Certified bond orders and spin densities of a seven-site cluster with 12 bonds in the Hubbard model

The seven sites have one orbital each, and the 12 bonds are 1–2–3–4–5, 6–7, 1–3, 1–5, 1–6, 2–4, 2–5, 2–6 and 4–6. The Hamiltonian is H = −t Σ hᵢⱼ + U Σ nᵢ↑nᵢ↓, where hᵢⱼ = Σσ (c†ᵢσ cⱼσ + h.c.) hops along a bond. Here t = 1 and U = 6, so energies are in units of t.

Consider the lowest state of this finite lattice model with five electrons and total spin S = Sᶻ = 1/2, or the equal mixture if there are several. We bound its expectation values of 12 local operators X, such as h₆₇, Sᶻ₇, n₇↑n₇↓ and S₁·S₃. A bond's order is ⟨hᵢⱼ⟩/2.

Bounds are rounded outwards (lower ones down, upper ones up, after a tiny safety margin that can shift even round values). Ratios and percentages come from the printed numbers.

The one-electron levels are −3.802, −0.827, 0 (twice), 0.760, 1.304 and 2.565, so five free electrons leave an open shell, with one in the two orbitals at 0. A Lanczos vector of spin 1/2 over 735 determinants shows that the lowest doublet has ⟨H⟩ ≤ −6.4460, against −5.8500 for the best determinant found, a correlation energy of 0.5960. So that doublet's ⟨X⟩ lies between the least and greatest values over all moments that obey its ceiling on ⟨H⟩, make ⟨A†B⟩ a positive semidefinite matrix, and have ⟨A†Z⟩ = 0 for Z = Σnᵢ − 5 and the total Sᶻ − 1/2 and S⁺. They are also invariant under the four permutations of the sites that preserve H. A and B run over 1, cᵢσ, nᵢ, nᵢ↑nᵢ↓, cᵢ↑cᵢ↓ and the spins Sᵢ and the families below, together with adjoints, spin-rotated images and i ↔ j.

level | added | moments | ⟨H⟩ ≥ | room under the ceiling | room/correlation energy | seconds for all X
1 | nᵢ↓cᵢ↑ on the 7 sites | 233 | −7.5608 | 1.1148 | 187% | 2.4
2 | Sᶻᵢcⱼ↑ + S⁻ᵢcⱼ↓ on the 12 bonds | 596 | −6.8446 | 0.3986 | 67% | 8.7
3 | Sᶻᵢcₖ↑ + S⁻ᵢcₖ↓ on the 7 pairs i, k two bonds apart; c†ᵢσ cⱼσ′ and cᵢσ cⱼσ′ on the 12 bonds; S⁺ᵢcⱼ↓ on the 12 bonds | 1649 | −6.6607 | 0.2147 | 36% | 130
4 | stationarity conditions, ⟨[H, A†B]⟩ = 0, true of any eigenstate, for A and B of the form cᵢ↑ or nᵢ↓cᵢ↑ | 1679 | −6.6512 | 0.2052 | 34% | 140

Each end of each interval on ⟨X⟩ has its own verified certificate.

X | level 1 | level 2 | level 3 | level 4 | symmetry-averaged trial state
h₁₂ | [0.12, 1.18] | [0.47, 1.04] | [0.577, 0.991] | [0.637, 0.910] | 0.767
h₁₃ | [0.17, 0.93] | [0.30, 0.79] | [0.352, 0.700] | [0.414, 0.644] | 0.490
h₁₆ | [−0.25, 1.10] | [0.04, 0.92] | [0.194, 0.803] | [0.273, 0.694] | 0.537
h₂₃ | [−0.08, 1.20] | [0.20, 1.03] | [0.362, 0.944] | [0.452, 0.875] | 0.724
h₆₇ | [−0.26, 1.77] | [0.26, 1.58] | [0.486, 1.422] | [0.575, 1.144] | 0.876
h₆₇ − h₁₃ | [−0.94, 1.20] | [−0.33, 1.01] | [−0.070, 0.882] | [0.029, 0.643] | 0.386
Sᶻ₁ | [−0.24, 0.35] | [−0.22, 0.33] | [−0.124, 0.301] | [−0.115, 0.292] | −0.096
Sᶻ₇ | [−0.25, 0.51] | [−0.25, 0.49] | [−0.222, 0.430] | [−0.214, 0.410] | 0.260
n₁↑n₁↓ | [−0.001, 0.141] | [0.000, 0.089] | [0.002, 0.075] | [0.011, 0.054] | 0.039
n₇↑n₇↓ | [−0.01, 0.24] | [−0.001, 0.153] | [−0.001, 0.105] | [0.000, 0.059] | 0.002
S₁·S₃ | [−0.66, 0.34] | [−0.36, 0.10] | [−0.308, 0.061] | [−0.300, 0.051] | −0.245
S₆·S₇ | [−0.74, 0.74] | [−0.68, 0.15] | [−0.612, 0.057] | [−0.582, 0.045] | −0.030

Level 4 proves that ⟨h₆₇⟩ > ⟨h₁₃⟩. No level proves that the spin density on site 1 is negative, as in the trial state. Subtracting level 4's intervals of h₆₇ and h₁₃ would give [−0.069, 0.730], 1.30 times as wide as bounding the difference itself. Stationarity narrows the intervals by 4% for Sᶻ₁ up to 44% for n₇↑n₇↓.

A worse trial state raises the ceiling. At level 3 the interval for h₁₃ then grows like this:

ceiling raised by | room | interval | width/√room
0 | 0.2147 | [0.352, 0.700] | 0.75
0.2 | 0.4147 | [0.273, 0.759] | 0.75
0.6 | 0.8147 | [0.151, 0.837] | 0.76
3 | 3.2147 | [−0.392, 1.000] | 0.78

From the first row to the third, the width goes as the room to the power 0.51, near the ½ expected if the least energy at fixed ⟨X⟩ is quadratic in ⟨X⟩.